The transverse-field Ising model on a 10-site fragment of the face-centred cubic lattice, at Γ = 0.5

With Pauli matrices on 10 sites, H = C − Γ Σ Xᵢ and C = Σ J ZᵢZⱼ over 12 bonds:
J = 1 on 1–2, 2–3, 2–4, 3–4, 3–6, 4–5, 5–8, 6–7, 7–8, 7–9, 8–9, 9–10
Bound the lowest energy E₀.

Bounds are rounded outwards (lower ones down, upper ones up), and the values g(b) are rounded down before they are summed. Errors come from the printed bounds.

C is least, −8, in 10 configurations, such as {2,5,6,9} down, which frustrates 3–4, 7–8. So −8 − 10×0.5 = −13 ≤ E₀ ≤ −8. Give each site half of its bonds' energy, of size at most ½Σ|J|. Xᵢ anticommutes with that, so E₀ ≥ −2×√(0.5² + 0.5²) − 2×√(0.5² + 1²) − 6×√(0.5² + 1.5²) ≥ −13.138. That ignores frustration. Sharing out only 0.35C, and bounding the rest by C's minimum, E₀ ≥ −0.65×8 − 2×√(0.5² + 0.175²) − 2×√(0.5² + 0.35²) − 6×√(0.5² + 0.525²) ≥ −11.831.

No off-diagonal element is positive, so E₀ ≥ min Hψ/ψ over configurations, for any ψ > 0 (Barta). Take ψ = r^(C/2) with r = 0.56. If flipping site i raises C by 2bᵢ, then Hψ/ψ = Σ g(bᵢ) with g(b) = −b/2 − 0.5×0.56ᵇ, which is at least −1.588 at b = 3, −1.157 at 2, −0.78 at 1, −0.5 at 0, −0.393 at −1, −0.595 at −2, −1.348 at −3. The worst configuration at each value of C:
C | configurations | down spins of the worst | Hψ/ψ
−8 | 10 | {2,5,6,9} | 2g(3) + 2g(2) + 6g(1) ≥ −10.17
−6 | 52 | {1,3,5,7} | 2g(3) + 2g(2) + 4g(1) + 2g(−1) ≥ −9.396
−4 | 138 | {2,5,9} | 2g(3) + g(2) + 4g(1) + 2g(−1) + g(−2) ≥ −8.834
−2 | 224 | {2,5,6} | g(3) + 2g(2) + 3g(1) + 3g(−1) + g(−3) ≥ −8.769
0 | 228 | {1,3,5} | g(3) + g(2) + 3g(1) + g(0) + 2g(−1) + 2g(−3) ≥ −9.067
2 | 168 | {1,3,4} | g(3) + 3g(1) + 2g(0) + g(−1) + 3g(−3) ≥ −9.365
4 | 116 | {1,3} | g(3) + 2g(1) + g(0) + 2g(−1) + g(−2) + 3g(−3) ≥ −9.073
6 | 64 | {2} | g(3) + g(1) + 3g(−1) + 2g(−2) + 3g(−3) ≥ −8.781
8 | 18 | {2…9} | 2g(1) + 2g(−1) + 2g(−2) + 4g(−3) ≥ −8.928
10 | 4 | {1} | g(1) + 2g(−1) + 2g(−2) + 5g(−3) ≥ −9.496
12 | 2 | {} | 2g(−1) + 2g(−2) + 6g(−3) ≥ −10.064
So Barta's bound is E₀ ≥ −10.17.

The eigenvector certifies −9.31268 ≤ E₀ ≤ −9.31267. It has mean X ≈ 0.49, and weight ≈ 0.59 on the 10 minima of C. Optimized Barta and Rayleigh bounds, with sizes counted after symmetry, and errors from that upper end relative to the 1.31267 that it gains below −8:
  log ψ ∝ C (1 parameter): −10.165 (65%) and −9.112 (15%)
  a weight per bond (4 parameters): −9.722 (31%) and −9.185 (9.7%)
  + ZᵢZⱼ at distance 2 (8 parameters): −9.413 (7.6%) and −9.290 (1.7%)
  + all ZᵢZⱼ (16 parameters): −9.376 (4.8%) and −9.297 (1.2%)
  + any function of each bᵢ (18 parameters): −9.362 (3.8%) and −9.300 (0.97%)
Minimizing ⟨H⟩ subject only to ⟨O†O⟩ ≥ 0 needs no enumeration. It gives −10.032 (55%; 52 moments) with O spanned by 1 and single Paulis, −9.618 (23%; 95 moments) with bond ZZ too and −9.352 (3.0%; 488 moments, 0.2 s) with all bond strings.

The two simple lower bounds at other fields, each retuned, with wC shared out among the sites and the rest bounded by C's minimum:
Γ | w | anticommutation ≥ | r | Barta ≥ | E₀ ≤
0.25 | 0.2 | −9.93 | 0.444 | −8.81 | −8.35
1 | 0.7 | −15.67 | 0.687 | −13.72 | −12.55
3 | 1 | −32.54 | 0.858 | −31.66 | −30.93
10 | 1 | −100.80 | 0.9523 | −100.55 | −100.29